Bound states of a waveguide link with two leads

· · · · · · · A → ·
· · · · · · · B · ·
· · · · · · · C · ·
· · · D · · · E F G
H I J K L M N O · ·
P · · Q · R · ↓ · ·
· · · S · · · · · ·

The lettered columns are 2, 3, 3, 3, 2, 2, 2, 3, 3 and 3 wide, and the rows, from the top, 3, 2, 2, 2, 2, 2 and 2 high. Each arrow continues its row or column to infinity. With hard walls, bound the eigenvalues λₙ of −∇² below the continuum.

Bounds are rounded outwards (lower ones down, upper ones up). Gaps and binding energies come from the printed numbers.

The leads are 3 wide, so the continuum's edge is π²/9 = 1.096623. Hersch's method gives each shared border its own number p, and adds p∫ψ² over that border to the energy on one side and −p∫ψ² on the other, which changes nothing in total. Each piece then separates into intervals with these Robin coefficients at their ends (∞ at walls), and λ₁ is at least the lowest piece's level. The table gives each interval's two coefficients and its ground state, with rounded constants and coordinates measured within the piece, and adds up the exact levels, each rounded down.

piece | x ends: ground state | y ends: ground state | level ≥
A | (∞, 0.46): sin(0.714x) | (0.2, ∞): sin(0.627(3−y)) | 0.510 + 0.392 = 0.902
B | (∞, ∞): sin(πx/3) | (−0.2, −0.2): cosh(0.463y − 0.46) | 1.096 − 0.215 = 0.881
C | (∞, ∞): sin(πx/3) | (−0.4, 0.2): cosh(0.454(2−y) + 0.47) | 1.096 − 0.207 = 0.889
D | (∞, ∞): sin(πx/3) | (−0.6, ∞): sinh(0.395(2−y)) | 1.096 − 0.157 = 0.939
E | (∞, 1.2): sin(0.843x) | (0, 0.4): cos(0.396y) | 0.710 + 0.156 = 0.866
F | (−1.2, 1.2): exp(−1.2x) | (∞, ∞): sin(πy/2) | −1.440 + 2.467 = 1.027
G | (−1.2, ∞): sinh(1.20(3−x)) | (∞, ∞): sin(πy/2) | −1.436 + 2.467 = 1.031
H | (∞, −0.8): sinh(0.713x) | (1.2, ∞): sin(1.18(2−y)) | −0.508 + 1.396 = 0.888
I | (0.8, −1.2): cosh(1.20x + 0.80) | (∞, ∞): sin(πy/2) | −1.441 + 2.467 = 1.026
J | (1.2, −1.2): exp(1.2x) | (∞, ∞): sin(πy/2) | −1.440 + 2.467 = 1.027
K | (1.2, 0.7): sin(0.638x + 0.49) | (0.5, 0.6): cos(0.679y − 0.63) | 0.406 + 0.461 = 0.867
L | (−0.7, −1.2): cosh(1.26x − 0.63) | (∞, ∞): sin(πy/2) | −1.580 + 2.467 = 0.887
M | (1.2, −0.7): sinh(0.674x + 0.64) | (1.2, ∞): sin(1.18(2−y)) | −0.455 + 1.396 = 0.941
N | (0.7, −1.2): cosh(1.21x + 0.66) | (∞, ∞): sin(πy/2) | −1.453 + 2.467 = 1.014
O | (1.2, ∞): sin(0.843(3−x)) | (0.46, 0): cos(0.417(2−y)) | 0.710 + 0.173 = 0.883
P | (∞, ∞): sin(πx/2) | (∞, −1.2): sinh(1.18y) | 2.467 − 1.390 = 1.077
Q | (∞, ∞): sin(πx/3) | (0.6, −0.5): sinh(0.485y + 1.1) | 1.096 − 0.236 = 0.860
R | (∞, ∞): sin(πx/2) | (∞, −1.2): sinh(1.18y) | 2.467 − 1.390 = 1.077
S | (∞, ∞): sin(πx/3) | (∞, −0.6): sinh(0.395y) | 1.096 − 0.157 = 0.939

The leads at A and O, with p = −0.46, have π²/9 − 0.46² ≥ 0.885. So λ₁ ≥ 0.860.

Cutting off a lead 1.5 widths down with a Robin wall of coefficient κ leaves a tail that costs at least its threshold minus κ². So λₙ is at least the smaller of that and the cut region's n-th level, which finite elements bound by Lehmann–Goerisch. The same functions, with tails that decay at the rate κ, give upper bounds. Binding is the edge minus the upper bound.

n | κ | lower | upper | binding/edge | gap/binding
1 | 0.351 | 0.973316 | 0.973341 | 11.2% | 0.020%
2 | 0.2947 | 1.00966 | 1.00971 | 7.93% | 0.058%
3 | 0.2459 | 1.03606 | 1.03610 | 5.52% | 0.066%

Neumann cuts at the arrows' tails leave level 4 at or above 1.327, so exactly three levels lie below the edge. The maps give the trial probabilities in percent (uncertified), with the sign of ψ, or ± where both signs matter.

n = 1, with 15% in the leads:
 ·  ·  ·  ·  ·  ·  ·  9  ·  ·
 ·  ·  ·  ·  ·  ·  ·  7  ·  ·
 ·  ·  ·  ·  ·  ·  · 12  ·  ·
 ·  ·  · <1  ·  ·  · 29  1 <1
<1 <1 <1 <1 <1 <1  1 26  ·  ·
<1  ·  · <1  · <1  ·  ·  ·  ·
 ·  ·  · <1  ·  ·  ·  ·  ·  ·

n = 2, with under 1% in the leads:
  ·   ·   ·   ·   ·   ·   ·  <1   ·   ·
  ·   ·   ·   ·   ·   ·   ·  <1   ·   ·
  ·   ·   ·   ·   ·   ·   ·  <1   ·   ·
  ·   ·   · +11   ·   ·   ·  <1  <1  <1
 <1  <1  +2 +59  +2  <1  <1  <1   ·   ·
 <1   ·   · +23   ·  <1   ·   ·   ·   ·
  ·   ·   ·  +3   ·   ·   ·   ·   ·   ·

n = 3, with 36% in the leads:
  ·   ·   ·   ·   ·   ·   · +38   ·   ·
  ·   ·   ·   ·   ·   ·   · +11   ·   ·
  ·   ·   ·   ·   ·   ·   ·  ±1   ·   ·
  ·   ·   ·  <1   ·   ·   ·  −5  <1  <1
 <1  <1  <1  <1  <1  <1  <1  −9   ·   ·
 <1   ·   ·  <1   ·  <1   ·   ·   ·   ·
  ·   ·   ·  <1   ·   ·   ·   ·   ·   ·